A ground-state bootstrap for a spin-½ chain with XIZ, ZIX and XX terms

Each site n ∈ ℤ has a spin ½, with Pauli matrices Xₙ, Yₙ, Zₙ, and

H = Σₙ [−XₙZₙ₊₂ − ZₙXₙ₊₂ + 0.5 XₙXₙ₊₁].

Without a trial state, bound ⟨XₙXₙ₊₁⟩ and the energy per site, e, in every translation-invariant ground state.

Bounds are rounded outwards (lower ones down, upper ones up). Widths and percentages come from the printed bounds.

A ground state is stationary and no local operator A can lower its energy, so ⟨[H, A]⟩ = 0 and ⟨A†[H, A]⟩ ≥ 0. Here

[H, Xₙ] = 2i(−Xₙ₋₂Yₙ − YₙXₙ₊₂),
[H, Yₙ] = 2i(0.5Xₙ₋₁Zₙ + 0.5ZₙXₙ₊₁ + Xₙ₋₂Xₙ − Zₙ₋₂Zₙ + XₙXₙ₊₂ − ZₙZₙ₊₂),
[H, Zₙ] = 2i(−0.5Xₙ₋₁Yₙ − 0.5YₙXₙ₊₁ + Zₙ₋₂Yₙ + YₙZₙ₊₂).

A semidefinite program over locally translation-invariant density matrices on four spins gives only ⟨XₙXₙ₊₁⟩ ≥ −1. Each line adds one equation, or the real part of one inequality, rescaled and with its strings translated to the origin. It was picked for its gain and brevity, from up to 12 violated ones tried at that step. Its value at the previous optimum and the program's new bound follow. Any last steps that gained almost nothing are left out.
- A = Y₁: ⟨X₁Z₂ + Z₁X₂ + 4X₁X₃ − 4Z₁Z₃⟩ = 0 (was 4.00), and now ⟨XₙXₙ₊₁⟩ ≥ −0.719.
- A = 2X₂ − iX₁Y₂ + iY₁Z₂: ⟨4X₁X₂ + 2Z₁Z₂ + 10X₁Z₃ + 9Z₁X₃ + 6X₁X₄ + 2Z₁Z₄⟩ ≥ 0 (was −5.48), and now ⟨XₙXₙ₊₁⟩ ≥ −0.678.
- A = X₁Z₂ + Y₁Y₂ + Z₁X₂: ⟨X₁X₂ + 5Z₁Z₂ + 7X₁Z₃ + 7Z₁X₃ + 4X₁X₄ + 4Z₁Z₄⟩ ≥ 0 (was −1.15), and now ⟨XₙXₙ₊₁⟩ ≥ −0.677.
- A = 2X₁ − iY₁X₂ − iY₁Z₂: ⟨4X₁X₂ − X₁Z₂ + 9Z₁X₂ − 4X₁X₃ + 20X₁Z₃ + 20Z₁X₃ − 4Z₁Z₃ + 8X₁X₄ + 8X₁Z₄⟩ ≥ 0 (was −1.57), and now ⟨XₙXₙ₊₁⟩ ≥ −0.672.

Starting afresh from ⟨XₙXₙ₊₁⟩ ≤ 1:
- A = Y₁: ⟨X₁Z₂ + Z₁X₂ + 4X₁X₃ − 4Z₁Z₃⟩ = 0 (was 4.00), and now ⟨XₙXₙ₊₁⟩ ≤ 0.719.
- A = X₂ + Z₂ + iX₁Y₂: ⟨8X₁X₂ − X₁Z₂ − 5Z₁X₂ + 6X₁X₃ − 10X₁Z₃ − 10Z₁X₃ + 4Z₁Z₃ + 4X₁X₄ − 4X₁Z₄⟩ ≤ −2 (was 16.94), and now ⟨XₙXₙ₊₁⟩ ≤ 0.581.
- A = 2X₁ + 2Z₁ + iY₁X₂: ⟨9X₁X₂ − 6X₁Z₂ − 2Z₁X₂ + 10X₁X₃ − 11X₁Z₃ − 11Z₁X₃ + 8Z₁Z₃ + 4X₁X₄ − 4Z₁X₄⟩ ≤ −2 (was 0.22), and now ⟨XₙXₙ₊₁⟩ ≤ 0.560.

Starting afresh from e ≤ 2.032:
- A = Y₁Y₂: ⟨X₁X₂ − 4X₁Z₃ − 4Z₁X₃⟩ ≤ 0 (was 8.00), and now e ≤ 0.247.
- A = Y₁ + Y₂ − iX₁X₂: ⟨6X₁X₂ − Z₁Z₂ − 6X₁Z₃ − 6Z₁X₃ + 4X₁X₄⟩ ≤ 0 (was 8.35), and now e ≤ 0.127.
- A = 3Z₂ − iZ₁Y₂: ⟨10X₁X₂ + 6Z₁Z₂ − 12X₁Z₃ − 15Z₁X₃ + 6Z₁Z₄⟩ ≤ 0 (was 9.51), and now e ≤ 0.122.

The state may be averaged over complex conjugation and over the Pauli strings that commute with H, which settles many equations. With the remaining ones that fit the window (for single strings A within it), and the inequalities of all A on k adjacent spins, the bounds are as follows. Widths are those of e, relative to the estimate |e| ≈ 1.44426 from the trial state below.

spins | k | equations | ⟨XₙXₙ₊₁⟩ | e | width / |e| | time
3 | 1 | 1 | −0.700 to 0.587 | −2.032 to 0.001 | 141% | 0.07 s
4 | 2 | 1 | −0.661 to 0.539 | −2.032 to −0.184 | 128% | 0.1 s
5 | 3 | 14 | −0.568 to 0.327 | −1.515 to −0.626 | 62% | 0.6 s
6 | 3 | 42 | −0.561 to 0.269 | −1.4989 to −0.644 | 59% | 7 s

A matrix-product state of bond dimension 32 has ⟨XₙXₙ₊₁⟩ = −0.4709 and proves e ≤ −1.44426. On six spins:

conditions | ⟨XₙXₙ₊₁⟩
equations only | −0.603 to 0.603
equations, k = 1 | −0.587 to 0.449
equations, k = 2 | −0.579 to 0.428
equations, k = 3 | −0.561 to 0.269
e ≤ −1.44426 only | −0.594 to −0.066
equations, k = 3, e ≤ −1.44426 | −0.502 to −0.198

The interval from commutators, of width 0.830, is 1.6 times wider than the one from the trial energy, of width 0.528. On six spins positivity alone gives e ≥ −1.5028, and commutators raise that to −1.4989, closing about 7% of its gap to −1.44426. Without a trial state, the best bounds are −0.561 ≤ ⟨XₙXₙ₊₁⟩ ≤ 0.269 and −1.4989 ≤ e ≤ −0.644. They come from the first table's row for six spins. The programs' certificates are not printed.